Spin conditions in density-matrix bounds: CH₂N₂O₂ (SMILES C=N[N+](=O)[O-]) with N1–N2 at 2.8 Å, (8e, 7o)

The model geometry is Cs, with these bond lengths in Å: C–N1 1.25; N1–N2 1.38; N2–O1, N2–O2 1.20; C–H1 1.09; C–H2 1.08. Angles: N2–N1–C 127°, O1–N2–N1 116°, H1–C–N1 124°, H2–C–N1 118°. Dihedrals: O1–N2–N1–C −93°, N2–N1–C–H1 0°, H2–C–N1–N2 180°. From there N1–N2 is set to 2.8 Å, the pieces moving rigidly. H is the Coulomb Hamiltonian of 8 electrons in the 7 natural orbitals of a CASSCF/6-31G solution, averaged equally over ³A′ and ¹A′, with 15 inner orbitals (11 a′, 4 a″) kept full. This finite model is defined by its integrals in double precision, and its lower bounds say nothing about the continuum.

Orbitals (Cs labels; main atomic weights):
1 (a′): π(N–O); O 2p 50%, N2 2p 44%
2 (a″): nonbonding; O 2p 100%
3 (a″): π(C–N1); N1 2p 53%, C 2p 47%
4 (a′): σ(N1–N2); N1 2p 44%, O 2p 23%, N2 2p 21%
5 (a′): σ*(N1–N2); N1 2p 48%, O 2p 20%, N2 2p 19%
6 (a′): π*(N–O); O 2p 51%, N2 2p 46%
7 (a″): π*(C–N1); C 2p 53%, N1 2p 47%

The determinant Φ with occupations |2221100⟩ and unpaired spins up lies at −297.2665 hartree. E is H's lowest triplet eigenvalue, in millihartree (mEh) from there, and −E will be called the correlation energy. How much does each way of imposing the spin tighten the lower bound, and can the bounds order the triplet and the singlet of this H?

Energy bounds are rounded outwards (lower ones down, upper ones up). The gaps and percentages that follow come from the printed numbers, and are rounded up where marked ≤.

⟨H⟩ is linear in the one- and two-electron density matrices (the moments), so its minimum under conditions that every state obeys is a lower bound, here certified in interval arithmetic. The minimizing moments are called the optimum. With annihilators a, occupations n = a†a and their total N, ⟨B†B⟩ ≥ 0 for any linear combination B of monomials aa (D), a†a† (Q) or a†a (G). For aaa (T1) or a†aa (T2), the three-electron terms cancel in ⟨B†B + BB†⟩ ≥ 0. T2′ is ⟨B†B + CC†⟩ ≥ 0, where C is of type a†aa and B adds single annihilators to it.

Full CI (288 ³A′ functions) gives a state Ψ with the leading weights |2221100⟩ 0.882, |2201102⟩ 0.046, |2021120⟩ 0.045, |2211101⟩ 0.0063, |0221120⟩ 0.0061, |2001122⟩ 0.0023 and occupations 1.978, 1.897, 1.892, 1.005, 1.003, 0.118, 0.108. Ψ proves E ≤ −94.647 and is numerically exact, so a lower bound's gap to that is its own slack. The lowest singlet (¹A′, led by |2222000⟩ 0.544, |2220200⟩ 0.338) is at most −98.508, the lowest quintet (⁵A″, led by |2121110⟩ 0.922, |2101112⟩ 0.048) is at most 66.6 and the lowest septet (⁷A″, led by |2111111⟩ 0.981, |1112111⟩ 0.010) is at most 259.6.

With only ⟨X(N − 8)⟩ = 0, for X = 1 or a†a, every spin is admitted, so the singlet caps the bound at −98.508. ⟨X(S_z − 1)⟩ = 0 admits every S ≥ 1. ⟨S²⟩ = 2 on spin-averaged moments admits mixtures, such as 2/3 singlet and 1/3 quintet (2/3×0 + 1/3×6 = 2). Those trial states give 2/3×(−98.508) + 1/3×66.6 ≈ −43.5, which is above E, so this mixture does no harm. One can also fix ⟨S²⟩ together with any S_z of the triplet. In the top component, S_z = 1, which is Ψ's and has 5 ↑ and 3 ↓ electrons, ⟨S₋S₊⟩ = 2 − 1×2 = 0, so ⟨XS₊⟩ = 0 as well.

Lower bounds on E, with gaps over the correlation energy (– was not run):
imposed | moments | DQG | DQG+T1 | DQG+T1+T2′ | seconds | ⟨S²⟩ at DQG
no spin | 353 | −109.02 (15%) | −101.82 (7.6%) | −98.59 (4.2%) | 0.1/0.2/1.5 | 0.03
S², averaged | 353 | −104.97 (11%) | −97.24 (2.7%) | −94.679 (0.034%) | 0.09/0.2/1.4 | 2.00
S_z = 1 alone | 903 | −96.356 (1.8%) | −94.713 (0.070%) | – | 0.5/1 | 2.00
S², S_z = 0 | 903 | −104.78 (11%) | −96.624 (2.1%) | – | 0.4/0.8 | 2.00
S², S_z = 1, S₊ | 903 | −96.314 (1.8%) | −94.709 (0.066%) | −94.649 (≤ 0.0022%) | 0.5/1.0/7.7 | 2.00

The top component closes 84% of the averaged DQG gap.

Even in the top component, the DQG optimum violates T1, for example on orbitals 2 [nonbonding], 3 [π(C–N1)] and 7 [π*(C–N1)]. For B = a₇↑a₃↓a₂↓ (braces are anticommutators), {B†, B} = n₂↓n₃↓n₇↑ + (1−n₂↓)(1−n₃↓)(1−n₇↑) = 1 − n₂↓ − n₃↓ − n₇↑ + n₂↓n₃↓ + n₂↓n₇↑ + n₃↓n₇↑ has the mean 0.002 in Ψ, but −0.005 in that optimum. Alone, this inequality gives E ≥ −96.299, closing 0.9% of the gap.

There too, the DQG optimum violates T2, for example on orbitals 3 [π(C–N1)], 6 [π*(N–O)] and 7 [π*(C–N1)]. For B = a†₆↑a₇↑a₃↓, {B†, B} = n₃↓(1−n₆↑)n₇↑ + (1−n₃↓)n₆↑(1−n₇↑) = n₆↑ − n₃↓n₆↑ + n₃↓n₇↑ − n₆↑n₇↑ has the mean 0.002 in Ψ, but −0.004 in that optimum. Alone, this inequality gives E ≥ −96.306, closing 0.5% of the gap.

With averaged moments, the DQG optimum violates T1, for example on orbitals 2 [nonbonding], 4 [σ(N1–N2)] and 6 [π*(N–O)]. For B = a₆↑a₄↓a₂↑, {B†, B} = n₂↑n₄↓n₆↑ + (1−n₂↑)(1−n₄↓)(1−n₆↑) = 1 − n₂↑ − n₄↓ − n₆↑ + n₂↑n₄↓ + n₂↑n₆↑ + n₄↓n₆↑ has the mean 0.005 in the averaged Ψ, but −0.014 in that optimum.

The singlet is bounded with averaged moments and ⟨S²⟩ = 0. With the top component's bounds and the two trial energies, that encloses its height above the triplet.
conditions | singlet ≥ | at least | at most
DQG | −108.77 | −108.77 − (−94.647) = −14.123 | −98.508 − (−96.314) = −2.194
DQG+T1 | −101.40 | −101.40 − (−94.647) = −6.753 | −98.508 − (−94.709) = −3.799
DQG+T1+T2′ | −98.581 | −98.581 − (−94.647) = −3.934 | −98.508 − (−94.649) = −3.859
DQG proves that the singlet is the lower of the two in these orbitals, and the last rung pins the splitting to a width of 0.075, or 1.9% of the trial energies' difference.